Weighted clusters for a Kitaev-type model in a field on the hyperhoneycomb lattice, K = (1, 1), h = 0.2

Spins 1/2 with Pauli matrices σ = (X, Y, Z) sit on the infinite hyperhoneycomb lattice (the three-coordinated net (10,3)-b). Its 3D cell has four sites (A1 to A4), and A4(1,0,−1) is A4 shifted by (1,0,−1) cells. Each cell's six bonds form two symmetry classes:
class 1, K₁ = 1: x-bonds A1–A4, A2–A3 (making dimers)
class 2, K₂ = 1: y-bonds A1–A2, A3–A4(1,0,−1); z-bonds A1–A2(0,1,0), A3–A4(0,0,−1) (making chains)
H = Σ K σᵞᵢσᵞⱼ − h Σ (Xᵢ + Yᵢ + Zᵢ) counts each bond once, with h = 0.2. Here γ is the bond's own axis. Bound the ground-state energy per site, e.

Bounds are rounded outwards (lower ones down, upper ones up), and the levels in the term-by-term sum down. Gaps and percentages come from the printed numbers.

Let k₁, k₂ be the means of ⟨σᵞσᵞ⟩ over each class and m that of ⟨X + Y + Z⟩ over the sites. Then e = 0.5 k₁ + k₂ − 0.2 m. A symmetry that permutes the bonds' axes permutes X, Y and Z with them, by a rotation that includes time reversal if the permutation is odd. One bond is diagonal in Bell states, with levels −1, −1, 1, 1. X + Y + Z is ±√3. Term by term, e ≥ −(3/2) × 1 − 0.3465 = −1.8465.

Any state bounds e from above. These repeat a unit along the given cell vectors, perhaps with commuting or disjoint gates on top, so that interval arithmetic can evaluate them on the infinite lattice.
optimized unit | repeated by | e ≤
four unentangled spins | (1,0,0) (0,1,0) (0,0,1) | −0.53 + 10⁻⁶
four spins with 6 commuting gates exp(−iθSᶻSᶻ), one a bond, in local axes | (1,0,0) (0,1,0) (0,0,1) | −0.7384
one 16-site cluster | (2,0,−1) (1,1,0) (1,−1,1) | −0.7519
one 16-site cluster joined by four 4-site gates | (2,0,−1) (1,1,0) (1,−1,1) | −0.7645

For Anderson's cluster bound, spread one cell's total couplings, 2 for k₁, 4 for k₂ and −0.8 for m, over the matching terms in a cluster, to make an operator W. Averaged over its symmetry copies, ⟨W⟩ = 4e in the ground state, so e ≥ λ/4 for its lowest eigenvalue λ. The weights can be tuned, and other terms added with weights that cancel over equivalent places, since neither changes that average. These are four of 26 clusters tried with tuned weights, each the best trade-off of bound and simplicity in its size range, except III, picked as a weaker contrast:
I, a class-1 bond with its four neighbours: A1, A4, A2, A2(0,1,0), A3(0,0,1), A3(−1,0,1)
II, A1 with its three neighbours and four further sites: A1, A4, A2, A2(0,1,0), A3, A3(0,1,0), A1(0,1,0), A1(0,−1,0)
III, A1 with its three neighbours and four further sites: A1, A4, A2, A2(0,1,0), A1(0,1,0), A1(0,−1,0), A2(0,−1,0), A2(0,2,0)
IV, A1 with its three neighbours and six further sites: A1, A4, A2, A2(0,1,0), A3, A3(0,1,0), A3(0,0,1), A3(−1,0,1), A1(0,1,0), A1(0,−1,0)

The table has certified lower bounds on e, with the number of free weights in brackets. The gap is from a row's best bound to the best trial state's energy, relative to that energy's magnitude, 0.7645.
cluster | sites | bonds by class | equal weights | tuned weights | added one- and two-site terms | added three-site terms | gap | seconds
I | 6 | 1+4 | −1.0016 | −0.9649 (1) | −0.8847 (7) | none free | 16% | 0.2
II | 8 | 3+4 | −0.9968 | −0.9412 (6) | −0.8684 (79) | not run | 14% | 5
III | 8 | 1+6 | −1.1107 | −0.9794 (6) | −0.8850 (79) | not run | 16% | 4
IV | 10 | 3+6 | −0.9791 | −0.9205 (8) | not run | not run | 20% | 6
On II, tuned weights close 24% of the gap from −0.9968 and added one- and two-site terms 31%.

Number the sites of IV from 1 to 10. Each row's terms share its weight evenly.
for | terms | equal weight | mean in a ground state of that W | tuned weight
k₁ | 1–2 | 2/3 | −0.449 | 1.14
k₁ | 3–5, 4–6 | 4/3 | −0.619 | 0.86
k₂ | 1–3, 1–4 | 4/3 | −0.449 | 2.28
k₂ | 2–7, 2–8 | 4/3 | −0.619 | 0.86
k₂ | 3–10, 4–9 | 4/3 | −0.619 | 0.86
m | 1 | −0.08 | 1.043 | −0.13
m | 2 | −0.08 | −0.863 | −0.12
m | 3, 4 | −0.16 | −0.863 | −0.25
m | 5, 6 | −0.16 | 1.391 | −0.1
m | 7, 8 | −0.16 | 1.391 | −0.1
m | 9, 10 | −0.16 | 1.391 | −0.1
Equal weights let m be −0.863 on site 2 but 1.391 on the equivalent site 7. Tuning gives these two terms the weights −0.12 and −0.050, and both means become 0.597 in a mixture of the tuned W's lowest states. With these rounded weights, interval Cholesky factorization proves W ≥ −3.6830, so e ≥ −0.9208. The table's −0.9205 comes from a separate certificate, with the weights tuned to seven decimals.

The best lower bound is the table's entry for II with added one- and two-site terms, whose certificate isn't printed. So −0.8684 ≤ e ≤ −0.7645, which is 0.2345 to 0.3384 below the unentangled state's −0.53. Diagonalizing 16 sites with periods (2,0,0) (1,1,−1) (0,2,0) gives an uncertified −0.8546.
uncertified mean | optimum of cluster II | best trial state | difference × coefficient in e
k₁ | −0.6055 | −0.4659 | 0.0698
k₂ | −0.5301 | −0.4914 | 0.0387
m | 0.1774 | 0.2009 | −0.0047
The last column adds up to 0.1038, which differs from cluster II's gap of 0.1039 owing to rounding.

Retuning cluster II, without added terms, at other values of h gives these bounds, beside its uncertified means:
h | e ≥ | k₁ | k₂ | m
0 | −0.8505 | −0.62 | −0.54 | −0.03
0.4 | −1.0789 | −0.50 | −0.51 | 0.79
0.6 | −1.2545 | −0.43 | −0.46 | 0.96
1 | −1.6988 | −0.27 | −0.32 | 1.25
Used as a trial state at another h, the original ground state has energy e + (−m)(h − 0.2), which can't be below that row's bound. Since e ≤ −0.7645, h = 1 gives m ≤ (−1.6988 + 0.7645)/(−0.8) ≤ 1.168 and h = 0 gives m ≥ (−0.8505 + 0.7645)/0.2 ≥ −0.430.